Order of two Bloch levels at Γ in an orthorhombic lattice with space group Pna2₁

A particle in the infinite continuum has H = −∇² + V, with

V = −2 C₁ + 0.8 C₂ + C₃ + 1.5 C₄
C₁ = sin y cos z
C₂ = cos x cos y
C₃ = sin x cos y sin z
C₄ = sin x cos y cos z

The coordinates are the phases bᵢ·r of the cell's reciprocal basis, so ∇² = ∂x² + 1.5∂y² + 0.5∂z², with energies in units of ħ²b₁²/2m. Reciprocal vectors G = (h, j, l) have integer entries, and |G|² = h² + 1.5j² + 0.5l².

At Bloch vector k = (0, 0, 0), sector A is even under (x, y, z) → (−x + π, y + π, z + π), and odd under (x + π, −y + π, z). Sector B is even under (−x, −y, z + π), and odd under (x + π, −y + π, z). Bound their lowest levels, E_A and E_B, and Δ = E_B − E_A.

Bounds are rounded outwards (lower ones down, upper ones up), and each term in a sum's upper bound is rounded up. Percentages, and bounds on Δ for this V, come from the printed numbers.

Term by term V ≥ −(2×1 + 0.8×1 + 1×1 + 1.5×1) = −5.3, and subdividing the cell proves V ≥ v = −2.7.

Sector A has symmetrized waves of kinetic energy 1, 1.5, 1.5, …, of which seven are needed.

function | kinetic energy t | mean square
f₁ = sin x | 1 | 1/2
f₂ = cos y cos z | 2 | 1/4
f₃ = cos y sin z | 2 | 1/4
f₄ = sin x sin y cos z | 3 | 1/8
f₅ = sin 2x cos y | 5.5 | 1/4
f₆ = cos 2x cos y cos z | 6 | 1/8
f₇ = cos 2x cos y sin z | 6 | 1/8

C₁f₁ = f₄
C₂f₁ = (1/2) f₅
C₃f₁ = (1/2) f₃ − (1/2) f₇
C₄f₁ = (1/2) f₂ − (1/2) f₆
Vf₁ = 0.75 f₂ + 0.5 f₃ − 2 f₄ + 0.4 f₅ − 0.75 f₆ − 0.5 f₇

So f₁ has energy θ = 1, and squared couplings (after normalization) w₂ = 0.75²/2 = 0.28125, w₃ = 0.5²/2 = 0.125, w₄ = 2²/4 = 1, w₅ = 0.4²/2 = 0.08, w₆ = 0.75²/4 = 0.140625 and w₇ = 0.5²/4 = 0.0625. Orthogonal to f₁, H ≥ t + v ≥ 1.5 − 2.7 = −1.2. By the Schur complement, any E below −1.2 with Σ w/(t + v − E) ≤ θ − E is a lower bound. At E = −1.21 the sum is 0.40625/0.51 + 1/1.51 + 0.08/4.01 + 0.203125/4.51 ≤ 0.797 + 0.663 + 0.020 + 0.046 = 1.526, and θ − E = 2.21, so E_A ≥ −1.21. Temple's inequality gives nothing from f₁, since −1.2, the bound on the sector's second level, doesn't exceed θ. V averages 0 in f₄, so f₁ + u f₄ has energy (1 − u + 0.75 u²)/(1 + 0.25 u²), and u = 0.83 gives E_A ≤ 0.59.

Sector B starts at t = 1, 1.5, 1.5, …, of which six are needed.

function | t | mean square
g₁ = cos x | 1 | 1/2
g₂ = cos y | 1.5 | 1/2
g₃ = cos x sin y cos z | 3 | 1/8
g₄ = cos 2x cos y | 5.5 | 1/4
g₅ = sin 2x cos y sin z | 6 | 1/8
g₆ = sin 2x cos y cos z | 6 | 1/8

C₁g₁ = g₃
C₂g₁ = (1/2) g₂ + (1/2) g₄
C₃g₁ = (1/2) g₅
C₄g₁ = (1/2) g₆
Vg₁ = 0.4 g₂ − 2 g₃ + 0.4 g₄ + 0.5 g₅ + 0.75 g₆

Here θ = 1, and w₂ = 0.4² = 0.16, w₃ = 2²/4 = 1, w₄ = 0.4²/2 = 0.08, w₅ = 0.5²/4 = 0.0625 and w₆ = 0.75²/4 = 0.140625. E must stay below 1.5 − 2.7 = −1.2. At E = −1.3 the sum is 0.16/0.1 + 1/1.6 + 0.08/4.1 + 0.203125/4.6 ≤ 1.600 + 0.625 + 0.020 + 0.045 = 2.290, and θ − E = 2.3, so E_B ≥ −1.3. Temple fails, as −1.2 ≤ θ. V averages 0 in g₃, so g₁ + u g₃ has energy (1 − u + 0.75 u²)/(1 + 0.25 u²), and u = 0.83 gives E_B ≤ 0.59.

So far −1.89 ≤ Δ ≤ 1.8, which leaves the order open. Now let P project on a sector's n functions of least kinetic energy, listed above or not. Ritz's upper bound ignores the rest. Schur's lower bound keeps the couplings to them, but lowers V to −2.7 among them. Aronszajn's lowers W = V + 2.7 ≥ 0 to WP(PWP)⁻¹PW, and also bounds the second level, which Temple's inequality needs.

sector | n | Ritz (upper) | Schur | Aronszajn | Temple | (upper − best lower)/splitting | time
A | 1 | 1.00 | −1.21 | −1.21 | no bound | 1.9×10⁴% | 5 ms
A | 3 | 1.00 | −1.12 | −0.81 | no bound | 1.5×10⁴% | 5 ms
A | 10 | 0.30 | 0.11 | 0.14 | −2.32 | 1358% | 5 ms
A | 23 | 0.225 | 0.189 | 0.192 | −0.240 | 280% | 7 ms
A | 52 | 0.20104 | 0.20003 | 0.20008 | 0.17461 | 8.1% | 12 ms
A | 116 | 0.200223 | 0.200210 | 0.200211 | 0.199684 | 0.10% | 32 ms
A | 256 | 0.20021226 | 0.20021223 | 0.20021223 | 0.20021124 | 0.00025% | 0.1 s
B | 1 | 1.00 | −1.30 | −1.22 | no bound | 1.9×10⁴% | 5 ms
B | 4 | 0.62 | −0.78 | −0.42 | no bound | 8825% | 5 ms
B | 9 | 0.35 | 0.01 | 0.10 | −7.71 | 2121% | 6 ms
B | 20 | 0.225 | 0.206 | 0.207 | −0.116 | 153% | 7 ms
B | 46 | 0.2143 | 0.2114 | 0.2115 | 0.1315 | 24% | 11 ms
B | 103 | 0.212012 | 0.211995 | 0.211995 | 0.211073 | 0.14% | 28 ms
B | 236 | 0.21199702 | 0.21199698 | 0.21199698 | 0.21199446 | 0.00034% | 0.1 s

Hence 0.01178472 ≤ Δ ≤ 0.01178479, and A is lower. Among all the levels at this k (uncertified), E_A is band 4 and E_B is band 5.

First-order perturbation theory gives Δ = 0, missing the splitting. Second order gives 1 − 0.40625/1 − 1/2 − 0.08/4.5 − 0.203125/5 ≈ 0.0353 for A, which is provably too low, by about 1399% of |Δ|. For B it gives 1 − 0.16/0.5 − 1/2 − 0.08/4.5 − 0.203125/5 ≈ 0.1216, which is provably too low, by about 767% of |Δ|.

By Hellmann–Feynman, ⟨C⟩ is a level's slope in that term's amplitude. Every term has mean 0 in f₁ and g₁. The means in the converged states are uncertified, and the last column is proved.

term | mean in state A | in state B | Δ without the term
C₁ | 0.36 | 0.34 | [−0.0207, −0.0206]
C₂ | −0.13 | −0.33 | [0.136, 0.137]
C₃ | −0.12 | −0.09 | [−0.00765, −0.00764]
C₄ | −0.28 | −0.23 | [−0.0824, −0.0823]

Removing C₁, C₃ or C₄ reverses the order.